Bound states of a waveguide link with two leads

· · A B C · ·
↑ · · D · · ·
E F G H I J ·
· · K L M N O
P Q R · S · ·
↓ · · · T · ·

A to T are unit squares. Each arrow continues its row or column to infinity. With hard walls, bound the eigenvalues λₙ of −∇² below the continuum.

Bounds are rounded outwards (lower ones down, upper ones up). Gaps and binding energies come from the printed numbers.

The leads are 1 wide, so the continuum's edge is π² = 9.869604. Cutting off the leads and separating these pieces, with Neumann conditions on all sides that aren't entirely wall, can only lower any level that lies below the edge:

piece | size | hard on | levels/π²
A | 1×1 | left, bottom, top | too high: (1/2)² + 1 = 5/4
BDHL | 1×4 | bottom, top | 0 + (1/4)² = 1/16; 0 + (1/2)² = 1/4; 0 + (3/4)² = 9/16; too high: 0 + 1 = 1
C, O | 1×1 | right, bottom, top | too high: (1/2)² + 1 = 5/4
E | 1×1 | left, bottom | (1/2)² + (1/2)² = 1/2; too high: (1/2)² + (3/2)² = 5/2
F, Q | 1×1 | bottom, top | too high: 0 + 1 = 1
GKR | 1×3 | bottom, top | 0 + (1/3)² = 1/9; 0 + (2/3)² = 4/9; too high: 0 + 1 = 1
IM | 1×2 | top | 0 + (1/4)² = 1/16; 0 + (3/4)² = 9/16; too high: 1 + (1/4)² = 17/16
JN | 1×2 | bottom, top | 0 + (1/2)² = 1/4; too high: 0 + 1 = 1
P | 1×1 | left, top | (1/2)² + (1/2)² = 1/2; too high: (1/2)² + (3/2)² = 5/2
ST | 1×2 | left, right, bottom | too high: 1 + (1/4)² = 17/16

With ten values below 1, at most ten levels lie there. Hard walls around GHIJKLMN (4×2, with 5/16, 1/2 and 13/16) prove at least three.

Cut each lead off. A hard wall at the cut raises the levels. A Robin wall with the coefficient κ = √(t − ε), where t is that lead's threshold, can only lower any level that lies below the energy ε. With ε at the edge, finite elements (Lehmann–Goerisch from below, Ritz from above) bracket the count:

lead kept, in widths | Robin levels ≥ | hard levels ≤ | count | time
0 | 2.657, 4.369, 7.029, 7.885, 8.138, 8.256, 8.412, 9.466, 10.29 | 2.658, 4.370, 7.040, 7.898, 8.357, 9.246, 10.10 | 6 to 8 | 0.7 s
1/2 | 2.657, 4.369, 7.036, 7.895, 8.340, 8.782, 8.905, 9.525, 10.28 | 2.658, 4.370, 7.038, 7.897, 8.352, 9.118, 9.665, 10.04 | 7 to 8 | 0.8 s
3/2 | 2.657, 4.369, 7.036, 7.895, 8.346, 8.931, 9.125, 9.577, 10.25 | 2.658, 4.370, 7.038, 7.897, 8.349, 8.985, 9.254, 9.702, 10.35 | 8 | 0.8 s

Putting ε at each level gives the lower bounds below, and trial tails that decay at the rate κ give the upper ones. Binding is the edge minus the upper bound.

n | κ | lower | upper | binding/edge | gap/binding
1 | 2.685 | 2.65744 | 2.65746 | 73.1% | 0.00028%
2 | 2.344 | 4.36945 | 4.36948 | 55.7% | 0.00055%
3 | 1.682 | 7.03675 | 7.03694 | 28.7% | 0.0067%
4 | 1.404 | 7.89620 | 7.89630 | 20.0% | 0.0051%
5 | 1.233 | 8.34733 | 8.34744 | 15.4% | 0.0072%
6 | 0.9546 | 8.95780 | 8.95792 | 9.24% | 0.013%
7 | 0.8289 | 9.18205 | 9.18217 | 6.97% | 0.017%
8 | 0.4993 | 9.61995 | 9.62013 | 2.53% | 0.072%

So exactly eight levels lie below the edge. The maps give the trial probabilities in percent (uncertified), with the sign of ψ, or ± where both signs matter.

n = 1, with under 1% in the leads:
 ·  · <1 <1 <1  ·  ·
 ·  ·  ·  1  ·  ·  ·
<1 <1  5 22 17  4  ·
 ·  ·  5 19 21  5 <1
<1 <1 <1  ·  1  ·  ·
 ·  ·  ·  · <1  ·  ·

n = 2, with under 1% in the leads:
  ·   ·  <1  <1  <1   ·   ·
  ·   ·   ·  <1   ·   ·   ·
 <1  <1 −14 −12 +10 +10   ·
  ·   · −13  −9 +16 +14  <1
 <1  <1  −1   ·  +1   ·   ·
  ·   ·   ·   ·  <1   ·   ·

n = 3, with under 1% in the leads:
  ·   ·  <1  <1  <1   ·   ·
  ·   ·   ·  −1   ·   ·   ·
 <1  +2 +13 −12  ±8 +10   ·
  ·   · +19  ±6  ±6 +17  +2
 <1  +1  +3   ·  <1   ·   ·
  ·   ·   ·   ·  <1   ·   ·

n = 4, with under 1% in the leads:
  ·   ·  +4 +34  +4   ·   ·
  ·   ·   · +16   ·   ·   ·
 <1  <1  +2  +9  +2  +4   ·
  ·   ·  −3  −7  −9  +2  <1
 <1  <1  −2   ·  −2   ·   ·
  ·   ·   ·   ·  <1   ·   ·

n = 5, with under 1% in the leads:
  ·   ·  +4 +29  +4   ·   ·
  ·   ·   ·  ±5   ·   ·   ·
 <1  <1  −3 −10  −4  −3   ·
  ·   ·  +6  +6 +12  ±1  <1
 +1  +2  +6   ·  +4   ·   ·
  ·   ·   ·   ·  <1   ·   ·

n = 6, with 12% in the leads:
  ·   ·  <1  <1  <1   ·   ·
  ·   ·   ·  <1   ·   ·   ·
 −6  −5  −5  +2  +4  +2   ·
  ·   ·  ±3  ±1  −7  ±1  <1
+19 +17 +13   ·  −3   ·   ·
  ·   ·   ·   ·  <1   ·   ·

n = 7, with 27% in the leads:
  ·   ·  <1  <1  <1   ·   ·
  ·   ·   ·  <1   ·   ·   ·
+34 +16  +2  <1  +1  <1   ·
  ·   ·  −1  −1  <1  −1  <1
+11  +5  +1   ·  <1   ·   ·
  ·   ·   ·   ·  <1   ·   ·

n = 8, with 24% in the leads:
  ·   ·  <1  <1  <1   ·   ·
  ·   ·   ·  <1   ·   ·   ·
 −4  ±1  +6  ±3  −8  −2   ·
  ·   ·  −7  ±1  +7  +3  <1
+14  ±3 −11   ·  +5   ·   ·
  ·   ·   ·   ·  +1   ·   ·